Bounds on the charge dispersion of a superconducting island with Josephson energy −3 cos φ + cos 2φ − 20 cos 3φ

A superconducting island has H = 4(n − g)² + V in units of its charging energy e²/2C, with V = −3 cos φ + cos 2φ − 20 cos 3φ. The phase φ has period 2π, and n = −i d/dφ counts Cooper pairs, with no cut-off. The offset charge is g. V has a local minimum of −22.0 at φ = 0; local minima of −19.1 at φ ≈ ±2.07; local maxima of 18.0 at φ ≈ ±1.05; a local maximum of 24.0 at φ = π. Bound the charge dispersion, Δ, which is the ground energy at g = ½ minus that at g = 0.

Bounds, including derived ones, are rounded outwards (lower ones down, upper ones up). The relative width of Δ's interval comes from the printed numbers.

Gauging g away makes ψ periodic at g = 0 and antiperiodic at g = ½. Let E₀ be the lowest periodic level, and E₊ and E₋ the lowest even and odd antiperiodic ones, so that Δ = min(E₊, E₋) − E₀. In z = cos φ, V = −80z³ + 2z² + 57z − 1. Each of these states has the sign of a known function G, so μₜ = ∫zᵗ Gψ dφ are moments of a positive measure (Handy and Bessis). Write (H − E)Gh = GR, with primes for d/dz. Then ∫GRψ = 0 for h = zᵗ is their recursion, and their Hankel minors are nonnegative.
For E₀, with G = 1 and μ₀ = 1:
  R = (4z² − 4)h″ + 4zh′ + (−80z³ + 2z² + 57z − 1 − E)h
  −80μₜ₊₃ + 2μₜ₊₂ + 57μₜ₊₁ + [(2t + 1)(2t − 1) − E]μₜ − 4t(t − 1)μₜ₋₂ = 0
  μ₃ = (−1 − E + 57μ₁ + 2μ₂)/80
  μ₄ = (−1 − E + 177μ₁ − 40Eμ₁ + 2282μ₂)/3200
  μ₅ = (−13941 − 1141E + 65157μ₁ − 40Eμ₁ + 28562μ₂ − 1600Eμ₂)/128000
  μ₂μ₄ − μ₃² = (−1 − 2E − E² + 114μ₁ + 114Eμ₁ + 2μ₂ + 2Eμ₂ − 3249μ₁² + 126μ₁μ₂ − 80Eμ₁μ₂ + 4560μ₂²)/6400 ≥ 0
For E₊, with G = cos(φ/2) and μ₀ = 1:
  R = (4z² − 4)h″ + (8z − 4)h′ + (−80z³ + 2z² + 57z − E)h
  −80μₜ₊₃ + 2μₜ₊₂ + 57μₜ₊₁ + [4t(t + 1) − E]μₜ − 4tμₜ₋₁ − 4t(t − 1)μₜ₋₂ = 0
  μ₃ = (−E + 57μ₁ + 2μ₂)/80
  μ₄ = (−160 − E + 377μ₁ − 40Eμ₁ + 2282μ₂)/3200
  μ₅ = (−12960 − 1141E + 52557μ₁ − 40Eμ₁ + 42962μ₂ − 1600Eμ₂)/128000
  μ₂μ₄ − μ₃² = (−E² + 114Eμ₁ − 320μ₂ + 2Eμ₂ − 3249μ₁² + 526μ₁μ₂ − 80Eμ₁μ₂ + 4560μ₂²)/6400 ≥ 0
For E₋, with G = sin(φ/2) and μ₀ = 1:
  R = (4z² − 4)h″ + (8z + 4)h′ + (−80z³ + 2z² + 57z − E)h
  −80μₜ₊₃ + 2μₜ₊₂ + 57μₜ₊₁ + [4t(t + 1) − E]μₜ + 4tμₜ₋₁ − 4t(t − 1)μₜ₋₂ = 0
  μ₃ = (−E + 57μ₁ + 2μ₂)/80
  μ₄ = (160 − E + 377μ₁ − 40Eμ₁ + 2282μ₂)/3200
  μ₅ = (−12640 − 1141E + 78157μ₁ − 40Eμ₁ + 42962μ₂ − 1600Eμ₂)/128000
  μ₂μ₄ − μ₃² = (−E² + 114Eμ₁ + 320μ₂ + 2Eμ₂ − 3249μ₁² + 526μ₁μ₂ − 80Eμ₁μ₂ + 4560μ₂²)/6400 ≥ 0

An h with R > 0 contradicts this, and so excludes E. For G = 1 and E = −6.6,
  h = z⁷ + 3z⁶ − 2z⁴ + 4z³ + 1.3z² − 1.5z + 2
  h′ = 7z⁶ + 18z⁵ − 8z³ + 12z² + 2.6z − 1.5
  h″ = 42z⁵ + 90z⁴ − 24z² + 24z + 2.6
  R = −80z¹⁰ − 238z⁹ + 63z⁸ + 532.6z⁷ + 124.8z⁶ − 378z⁵ − 148.6z⁴ + 77.5z³ + 42.58z² + 3.6z + 0.8
R is positive for −1 < z < 1. As h > 0 too, the local energy E + R/h exceeds E, and E₀ > −6.6 (Barta).
For G = 1 and E = −5.5,
  h = −z⁷ − 2z⁶ + 0.5z⁴ − 2z³ − z² − 0.07z − 0.68
  h′ = −7z⁶ − 12z⁵ + 2z³ − 6z² − 2z − 0.07
  h″ = −42z⁵ − 60z⁴ + 6z² − 12z − 2
  R = 80z¹⁰ + 158z⁹ − 61z⁸ − 354.5z⁷ − 136z⁶ + 272.5z⁵ + 163.85z⁴ − 83.74z³ − 49.85z² + 8.645z + 4.94
R is positive for −1 < z < 1, with minimum 0.11 at z ≈ 0.941. Here h < 0, so the local energy E + R/h is below E, and E₀ < −5.5.
For G = cos(φ/2) and E = −6.4,
  h = z⁷ + 4z⁶ + z⁵ − 4z⁴ + 5z³ + 4.4z² − 3.9z + 3.42
  h′ = 7z⁶ + 24z⁵ + 5z⁴ − 16z³ + 15z² + 8.8z − 3.9
  h″ = 42z⁵ + 120z⁴ + 20z³ − 48z² + 30z + 8.8
  R = −80z¹⁰ − 318z⁹ − 15z⁸ + 780.4z⁷ + 318.6z⁶ − 707.6z⁵ − 239.8z⁴ + 225.4z³ + 50.3z² − 16.42z + 2.288
R is positive for −1 < z < 1, with minimum 0.048 at z ≈ 0.796. Also h > 0, so E₊ > −6.4.
For G = cos(φ/2) and E = −5.7,
  h = −z⁷ − z⁶ + 0.4z⁴ − 1.8z³ − z² + 0.4z − 0.864
  h′ = −7z⁶ − 6z⁵ + 1.6z³ − 5.4z² − 2z + 0.4
  h″ = −42z⁵ − 30z⁴ + 4.8z² − 10.8z − 2
  R = 80z¹⁰ + 78z⁹ − 59z⁸ − 318.7z⁷ − 0.9z⁶ + 291.2z⁵ + 17.68z⁴ − 90.14z³ − 6.228z² + 7.432z + 1.4752
R is positive for −1 < z < 1, with minimum 0.024 at z ≈ 0.959. Here h < 0, so the local energy E + R/h is below E, and E₊ < −5.7.
Together these prove only E₊ − E₀ < 0.9. The table has the best bounds found as more moments are used, each with an exactly checked h. Diagonalization guides the search for E.

moments up to | E₀ | E₊ | E₋ | Δ | seconds
z⁴ | [−20.64, 18.88] | [−20.28, 19.11] | [−18.09, 21.98] | ≤ 39.8 | 0.1
z⁶ | [−10.67, 1.06] | [−9.85, 0.06] | [−7.49, 3.19] | ≤ 10.8 | 0.1
z⁸ | [−9.34, −3.36] | [−7.69, −4.02] | [−5.05, −2.18] | ≤ 5.32 | 0.1
z¹⁰ | [−6.43, −5.67] | [−6.30, −5.77] | [−3.62, −2.96] | ≤ 0.66 | 0.1
z¹² | [−6.121, −6.034] | [−6.042, −6.000] | [−3.341, −3.311] | ≤ 0.121 | 0.2
z¹⁶ | [−6.07823, −6.07775] | [−6.02052, −6.02023] | [−3.32644, −3.32606] | [0.05723, 0.05800] | 0.2
z²⁰ | [−6.0779871, −6.0779850] | [−6.02036661, −6.02036592] | [−3.32625991, −3.32625931] | [0.05761839, 0.05762118] | 0.3

The last interval for Δ has a width of 4.8×10⁻⁵ times its midpoint. At g = ½ the ground state is even about φ = 0 in this gauge, and the first excitation energy lies in [2.69410601, 2.69410730].

The same method gives Δ as the capacitance is scaled, with V and the unit of energy kept.

factor | Δ
0.5 | [0.744633, 0.744689]
1 | [0.05761839, 0.05762118]
2 | [0.000268597, 0.000268658]
3 | [0.00000323217, 0.00000323302]